Foreseeing from small pieces where a 2-RDM bound needs help: one C=S bond and one C–H σ bond of thioacetaldehyde with the three bonds at C2 each 16° out of plane

Thioacetaldehyde (C₂H₄S, SMILES CC=S, with its heavy atoms numbered from the left), with the three bonds at C2 each 16° out of plane. Bond lengths in Å: C2–S 1.61; C2–H7 1.09. We keep 6 electrons in 6 localized RHF/cc-pVDZ orbitals, and freeze the other 26. Filled in the mean field: 1 = σ(C2–S), 2 = σ(C2–H7), 3 = π(C2–S). Empty: 4 = π*(C2–S), 5 = σ*(C2–S), 6 = σ*(C2–H7).

H = Σ h_pq E_pq + ½ Σ (pq|rs)(E_pq E_rs − δ_qr E_ps), where E_pq = a_p†a_q + b_p†b_q, and a and b annihilate up and down electrons. Our bounds are for this finite model, defined by these rounded integrals, with h_pq = h_qp, (pq|rs) = (qp|rs) = (rs|pq) and all others zero. Repulsion integrals under 12 were replaced by their mean field. All energies are in millihartree.
h11 = −3209, h22 = −2877, h33 = −2338, h44 = −2242, h55 = −2081, h66 = −2000, h12 = −157, h14 = 30, h15 = −240, h16 = −53, h23 = 15, h24 = 17, h25 = −82, h26 = −296, h34 = −286, h35 = −16, h36 = 8, h45 = 26, h46 = −46, h56 = −23
(11|11) = 693, (11|22) = 407, (11|33) = 458, (11|44) = 457, (11|55) = 564, (11|66) = 411, (22|22) = 704, (22|33) = 336, (22|44) = 406, (22|55) = 387, (22|66) = 638, (33|33) = 407, (33|44) = 404, (33|55) = 418, (33|66) = 332, (44|44) = 455, (44|55) = 437, (44|66) = 401, (55|55) = 519, (55|66) = 390, (66|66) = 632
(12|12) = 15, (13|13) = 54, (14|14) = 21, (15|15) = 121, (16|16) = 18, (23|23) = 14, (24|24) = 28, (25|25) = 18, (26|26) = 153, (34|34) = 119, (35|35) = 24, (45|45) = 32, (46|46) = 20, (56|56) = 19
(11|12) = 12, (11|14) = −12, (11|15) = 55, (11|25) = 27, (11|26) = 92, (11|34) = 43, (11|35) = 14, (11|36) = −16, (11|46) = −15, (22|12) = 22, (22|15) = 99, (22|16) = 26, (22|24) = −17, (22|26) = 12, (22|34) = 116, (22|36) = 19, (22|45) = −24, (33|25) = 14, (33|26) = 57, (44|15) = 56, (44|26) = 90, (44|34) = 63, (55|15) = 44, (55|25) = 18, (55|26) = 89, (55|34) = 27, (55|36) = −12, (55|46) = −12, (66|12) = 15, (66|15) = 103, (66|16) = 18, (66|24) = −14, (66|34) = 112, (66|36) = 16, (66|45) = −19
(12|16) = 13, (12|25) = 13, (12|56) = 13, (13|14) = 13, (13|15) = 12, (13|24) = 15, (13|34) = 17, (13|45) = 33, (14|35) = 18, (14|45) = 12, (15|26) = 43, (15|34) = 90, (16|56) = 16, (23|24) = 19, (23|26) = 13, (23|46) = 13, (24|46) = 20, (25|56) = 15, (26|34) = 42, (36|46) = 13

We want to raise a lower bound on the energy E of the lowest singlet. In a large molecule, trying every condition would be too slow. Can small pieces of it, as in the method of increments, tell us which to add? The variational 2-RDM (two-electron reduced density matrix) lower bound, or bootstrap, is a semidefinite program. Its unknowns are the one- and two-body moments (expectation values), and it minimizes ⟨H⟩ under conditions that the true state meets. The moments that it finds, the minimizer, need not be those of any state. They can be taken real, and averaged over spin rotations. We start with the sum rules ⟨N⟩ = 6, ⟨E_pq N⟩ = 6⟨E_pq⟩ and ⟨S²⟩ = 0, and with ⟨O†O⟩ ≥ 0 for every O that removes two electrons (the P condition), adds two (Q) or moves one (G). At each step we try several further conditions, and keep the cheapest that gains at least two thirds as much as the best.

For orbital 1, say, α1 = a1†a1, β1 = b1†b1, α1′ = 1 − α1, n1 = E11, m1 = 2 − n1, S1 is its spin, and s1 and d1 project on single and double occupation. A configuration lists the number of electrons in each orbital. The upper bound comes from a truncated configuration-interaction (CI) trial state, here multireference CISD (up to two electrons moved from 222000 or 220200), at −10472.573. Its main configurations, with their weights rounded down, are 222000 93.6%, 220200 3.5%, 121110 0.90%, 202002 0.68%, 221100 0.31%, 022020 0.29%. We build several such states with the help of full CI, which is affordable here, and pick one with a small error. Full CI also guides the search, by showing how much is left to gain. Numbers are computed in floating point unless they are called proved. Proved bounds are rounded outwards. Unproved energies and gains can be off by 1 in their last digit, as we round them so that they add up. Working uses the printed numbers, an expectation value given without working uses the unrounded moments, and a 0 may be a small number rounded.

We group each empty orbital with the filled one with which it has the largest exchange integral (pq|pq), which gives {1,5}, {2,6} and {3,4}. A piece is a few of these groups, with the other orbitals frozen at their mean-field occupations. P, Q and G are exact for two electrons or two holes, so the error starts with pairs of groups. We compare them with the lowest singlet of each such piece that has two to four empty orbitals.
piece | filled orbitals | largest integral that excites both | gap
{1,2,5,6} | σ(C2–S) and σ(C2–H7) | (15|26) = 43 | 0.476
{1,3,4,5} | σ(C2–S) and π(C2–S) | (15|34) = 90 | 1.219
{2,3,4,6} | σ(C2–H7) and π(C2–S) | (26|34) = 42 | 1.280
If these errors simply added, the whole bound's would be 2.975.

Step 1. P, Q and G give −10477.362, which leaves a gap of 4.789. We show a few of the moments, rounded, in units of 10⁻⁴. We mostly pick ones that differ a lot from the trial state's, or that a test below depends on.
moment | meaning | trial state | minimizer
d5 | σ*(C2–S) doubly occupied | 36 | 50
m2m3 | holes in σ(C2–H7) times holes in π(C2–S) | 37 | 176
m2n4 | holes in σ(C2–H7) times electrons in π*(C2–S) | 53 | 191
S3·S5 | spin correlation of π(C2–S) and σ*(C2–S) | 22 | 38
S4·S5 | spin correlation of π*(C2–S) and σ*(C2–S) | −39 | −50
E43² | a pair from π(C2–S) to π*(C2–S) | −3718 | −3940
E62² | a pair from σ(C2–H7) to σ*(C2–H7) | −1672 | −1805
Against the trial state, the minimizer changes the terms of H that move no electrons by +8.46. Among the others, it saves most on moving a pair from π(C2–S) to π*(C2–S) (−2.64), then a pair from σ(C2–H7) to σ*(C2–H7) (−2.03), then a pair from σ(C2–S) to σ*(C2–S) (−2.00).
With K = n4 + n5 + n6 electrons excited, ⟨K(K − 1)⟩/⟨K⟩ would be 1 for double excitations alone. It is 1.03 in the trial state and 1.41 in the minimizer, whose excitations come in larger bunches.

To find the numbered tests, we scan thousands of simple inequalities at the minimizer, and pick a few that it breaks, favouring short ones with a large estimated gain.

(1) The spin of π(C2–S) can couple to σ*(C2–S) only while that holds one electron, and S3·S5 is −¾ in a singlet and ¼ in a triplet. So S3·S5 ≤ ¼ s5.
⟨¼ s5 − S3·S5⟩ = ¼(104) − 38 = −12, which is impossible. The trial state gives 4.6.

(2) The spin of σ*(C2–S) can't pair fully with σ(C2–S) and π*(C2–S) at once. They have spin j ≤ 1, and its product with a spin ½ is at least −(j + 1)/2. So S5·(S1 + S4) ≥ −s5.
⟨s5 + S1·S5 + S4·S5⟩ = 104 + (−68) + (−50) = −14, which is impossible. The trial state gives 5.8.

Erdahl's T1 condition is ⟨O†O + OO†⟩ ≥ 0 for any sum O of products of three annihilators. The three-body terms cancel. T2 is like T1, but for products of a creator followed by two annihilators. Braces limit O to some orbitals. Doublet or quartet limits O to that spin. We can ask that a few orbitals have a positive reduced density matrix, with only the electron numbers and spins that the other orbitals can complete. Its higher moments are new unknowns, shared with any other condition on those orbitals.
A condition's cost is its number of Lagrange multipliers: one for an equation or inequality, and r(r + 1)/2 for each spin block with r rows, which makes 2034 for P, Q and G. Its gain is the rise in the bound when we add it and solve again. Its gain in its piece is defined in the same way, for the piece made of its own orbitals, with the conditions kept so far that lie there.
condition | cost | gain in its piece | gain
T1 on {1,3,4,5} | 220 | 0.905 | 0.835
T1 on {2,3,4,6} | 220 | 1.219 | 0.947
quartet T2 on {1,2,5,6} | 300 | 0.444 | 0.270
density matrix of {1,2,5,6} | 860 | 0.476 | 1.089
density matrix of {1,3,4,5} | 860 | 1.219 | 1.103
density matrix of {2,3,4,6} | 860 | 1.280 | 1.375
We keep T1 on {2,3,4,6}, and the gap falls to 3.842.

Step 2.
moment | meaning | trial state | minimizer
d5 | σ*(C2–S) doubly occupied | 36 | 52
m2n5 | holes in σ(C2–H7) times electrons in σ*(C2–S) | 15 | 124
n5n6 | electrons in σ*(C2–S) times electrons in σ*(C2–H7) | 11 | 114
S4·S5 | spin correlation of π*(C2–S) and σ*(C2–S) | −39 | −52
E43² | a pair from π(C2–S) to π*(C2–S) | −3718 | −3912
⟨K(K − 1)⟩/⟨K⟩ is 1.31, against 1.03 in the trial state.

The negative eigenvalues of the whole T1 matrix, over spin orbitals, add up to −857 in those units, with most weight on products of the orbitals 145 (10%), 236 (9%), 345 (8%) and 135 (7%). Those of T2 add up to −4109, led by 5†26 (3%), 2†14 (3%), 3†34 (3%) and 3†15 (3%).

(3) W = 8 S1·S5 + 5 S4·S5 vanishes unless σ*(C2–S) has an unpaired electron. If only orbital 1 has one too, W ≥ −6, and if only 4 has, W ≥ −15/4. If both have, W is 13/4 in the quartet and −27/4 or ¼ in the doublets. So W ≥ −(27/4) s5.
⟨(27/4) s5 + 8 S1·S5 + 5 S4·S5⟩ = (27/4)(104) + 8(−68) + 5(−52) = −102, which is impossible. The trial state gives 29.2.

(4) This tests the spins and occupations of σ(C2–S), π*(C2–S) and σ*(C2–S) with the T2 operators u = b5†a4a5 and v = b1†a1a4, writing (u,v) for ⟨u†v + vu†⟩.
(u,u) = ⟨α4α5β5′ + α4′α5′β5⟩ = ⟨β5 + α4α5 − α4β5 − α5β5⟩ = 104 + 22 − 57 − 52 = 17
(v,v) = ⟨α1β1′α4 + α1′β1α4′⟩ = ⟨α1′ − α1′β1′ − α1′α4 + β1′α4⟩ = 103 − 48 − 28 + 52 = 79
(u,v) = ⟨a1†b5†b1a5⟩ = 45
For O = 5u − 3v, (O,O) = 25(17) + 9(79) − 30(45) = −214, which is impossible. The trial state gives 52.

condition | cost | gain in its piece | gain
T1 on {1,2,5,6} | 220 | 0.444 | 0.302
T1 on {1,3,4,5} | 220 | 0.905 | 0.501
quartet T2 on {1,2,5,6} | 300 | 0.444 | 0.180
quartet T2 on {1,3,4,5} | 300 | 0.905 | 0.694
quartet T2 on {2,3,4,6} | 300 | 0.000 | 0.166
density matrix of {2,3,4,6} | 860 | 0.061 | 0.428
We keep T1 on {1,3,4,5}, and the gap falls to 3.341.

Step 3. The unit is now 10⁻⁵.
moment | meaning | trial state | minimizer
d5 | σ*(C2–S) doubly occupied | 363 | 458
m2n5 | holes in σ(C2–H7) times electrons in σ*(C2–S) | 153 | 1129
n5n6 | electrons in σ*(C2–S) times electrons in σ*(C2–H7) | 108 | 1033
S4·S5 | spin correlation of π*(C2–S) and σ*(C2–S) | −390 | −503
E51E43 | electrons from σ(C2–S) to σ*(C2–S) and from π(C2–S) to π*(C2–S) | −16926 | −17879
⟨K(K − 1)⟩/⟨K⟩ is 1.23, against 1.03 in the trial state.

(5) This tests the amplitude for moving an electron from σ(C2–H7) to σ*(C2–S) with the T2 operators u = b5†a4a5, v = b1†a1a4 and w = b5†a2a4.
(u,u) = ⟨α4α5β5′ + α4′α5′β5⟩ = ⟨β5 + α4α5 − α4β5 − α5β5⟩ = 1029 + 168 − 503 − 458 = 236
(v,v) = ⟨α1β1′α4 + α1′β1α4′⟩ = ⟨α1′ − α1′β1′ − α1′α4 + β1′α4⟩ = 995 − 425 − 238 + 416 = 748
(w,w) = ⟨α2α4β5′ + α2′α4′β5⟩ = ⟨α4 − α2′α4 + α2′β5 − α4β5⟩ = 4863 − 240 + 294 − 503 = 4414
(u,v) = ⟨a1†b5†b1a5⟩ = 444
(u,w) = ⟨−a5†a2α4 + a5†a2β5⟩ = −327 + (−33) = −360
(v,w) = ⟨−a1†b5†b1a2⟩ = −14
For O = 19u − 11v + w, (O,O) = 361(236) + 121(748) + 4414 − 418(444) + 38(−360) − 22(−14) = −18846, which is impossible. The trial state gives 8113.

condition | cost | gain in its piece | gain
T1 on {1,2,5,6} | 220 | 0.444 | 0.214
quartet T2 on {1,2,5,6} | 300 | 0.444 | 0.079
quartet T2 on {1,3,4,5} | 300 | 0.000 | 0.210
density matrix of {2,3,4,6} | 860 | 0.061 | 0.484
We keep the density matrix of {2,3,4,6}, and the gap falls to 2.857.

Step 4.
moment | meaning | trial state | minimizer
m1n5 | holes in σ(C2–S) times electrons in σ*(C2–S) | 2351 | 2748
m2n5 | holes in σ(C2–H7) times electrons in σ*(C2–S) | 153 | 1004
n4n5 | electrons in π*(C2–S) times electrons in σ*(C2–S) | 1117 | 1329
n5n6 | electrons in σ*(C2–S) times electrons in σ*(C2–H7) | 108 | 932
E51E43 | electrons from σ(C2–S) to σ*(C2–S) and from π(C2–S) to π*(C2–S) | −16926 | −17844
Against the trial state, the minimizer changes the terms of H that move no electrons by +6.47. Among the others, it saves most on moving two electrons from σ(C2–S) and π(C2–S) to π*(C2–S) and σ*(C2–S) (−1.77), then a pair from σ(C2–H7) to σ*(C2–H7) (−1.32), then a pair from π(C2–S) to π*(C2–S) (−1.28).

The negative eigenvalues of T1 add up to −4829, led by 126 (8%), 145 (7%), 135 (7%) and 345 (7%). Those of T2 add up to −21133, led by 5†26 (3%), 1†34 (3%), 1†26 (3%) and 3†15 (3%).

(6) This tests the amplitude for moving a pair from π*(C2–S) to σ*(C2–S) with the T2 operators u = b4†a1a5, v = b5†a1a4 and w = b2†a3a5.
(u,u) = ⟨α1β4′α5 + α1′β4α5′⟩ = ⟨α5 + α1′β4 − α1′α5 − β4α5⟩ = 1016 + 408 − 911 − 485 = 28
(v,v) = ⟨α1α4β5′ + α1′α4′β5⟩ = ⟨α4 − α1′α4 + α1′β5 − α4β5⟩ = 4804 − 234 + 463 − 485 = 4548
(w,w) = ⟨β2′α3α5 + β2α3′α5′⟩ = ⟨α3′ − β2′α3′ + β2′α5 − α3′α5⟩ = 4780 − 180 + 269 − 269 = 4600
(u,v) = ⟨−a5†b5†b4a4⟩ = −405
(u,w) = ⟨−a3†b4†b2a1⟩ = 201
(v,w) = 0
For O = 20u + 2v − w, (O,O) = 400(28) + 4(4548) + 4600 + 80(−405) − 40(201) − 4(0) = −6448, which is impossible. The trial state gives 9537.

T2′ extends T2 by letting each of its two squares add its own single annihilators, on any of the same orbitals, to O.
condition | cost | gain in its piece | gain
T1 on {1,2,5,6} | 220 | 0.444 | 0.147
density matrix of {1,2,5,6} | 860 | 0.476 | 0.632
density matrix of {1,3,4,5} | 860 | 0.314 | 0.254
T2′ on {1,3,4,5} | 2928 | 0.311 | 0.144
We keep the density matrix of {1,2,5,6}, and the gap falls to 2.225.

Step 5. The unit is now 10⁻⁴.
moment | meaning | trial state | minimizer
m3 | holes in π(C2–S) | 894 | 942
n4 | electrons in π*(C2–S) | 895 | 945
m3n4 | holes in π(C2–S) times electrons in π*(C2–S) | 1623 | 1716
E43² | a pair from π(C2–S) to π*(C2–S) | −3718 | −3811
E51E43 | electrons from σ(C2–S) to σ*(C2–S) and from π(C2–S) to π*(C2–S) | −1693 | −1781

condition | cost | gain in its piece | gain
density matrix of {1,3,4,5} | 860 | 0.314 | 0.415
T2′ on {1,2,5,6} | 2928 | 0.000 | 0.000
T2′ on {1,3,4,5} | 2928 | 0.311 | 0.198
The last addition has raised the gain of the density matrix of {1,3,4,5} from 0.254 to 0.415. We keep the density matrix of {1,3,4,5}, and the gap falls to 1.810.

In one more step we solve with 3 conditions, but find none that narrows the gap, so we stop.

At four of the five steps, a condition with the largest gain in its piece also gained most in the whole. But at one of those steps it shared that largest gain with one that did worse in the whole. These five additions cost 3020. Leaving out each addition in turn would lose 0.000, 0.000, 0.390, 0.793 and 0.415. So T1 on {2,3,4,6}, for one, could now be dropped. For comparison, P, Q and G would leave 1.705 with all of T1 at a cost of 2695, or 0.813 with all of T2′ at a cost of 30201.

For the conditions that we kept, the Lagrange multipliers write H as a constant plus terms with nonnegative expectation values (a sum-of-squares certificate, too long to print). Rounding them and the trial state, checking in exact arithmetic and rounding the result outwards proves −10474.384 ≤ E ≤ −10472.573.
Evaluating the certificate in the trial state shows where the remaining gap is, rounded so as to add up: 0.107 in P, 0.171 in Q, 1.050 in G, 0.185 in the density matrix of {2,3,4,6}, 0.111 in the density matrix of {1,2,5,6} and 0.186 in the density matrix of {1,3,4,5}. The other conditions have under 0.001 each. Full CI gives −10473.263, so 0.690 of the gap is the trial state's own error.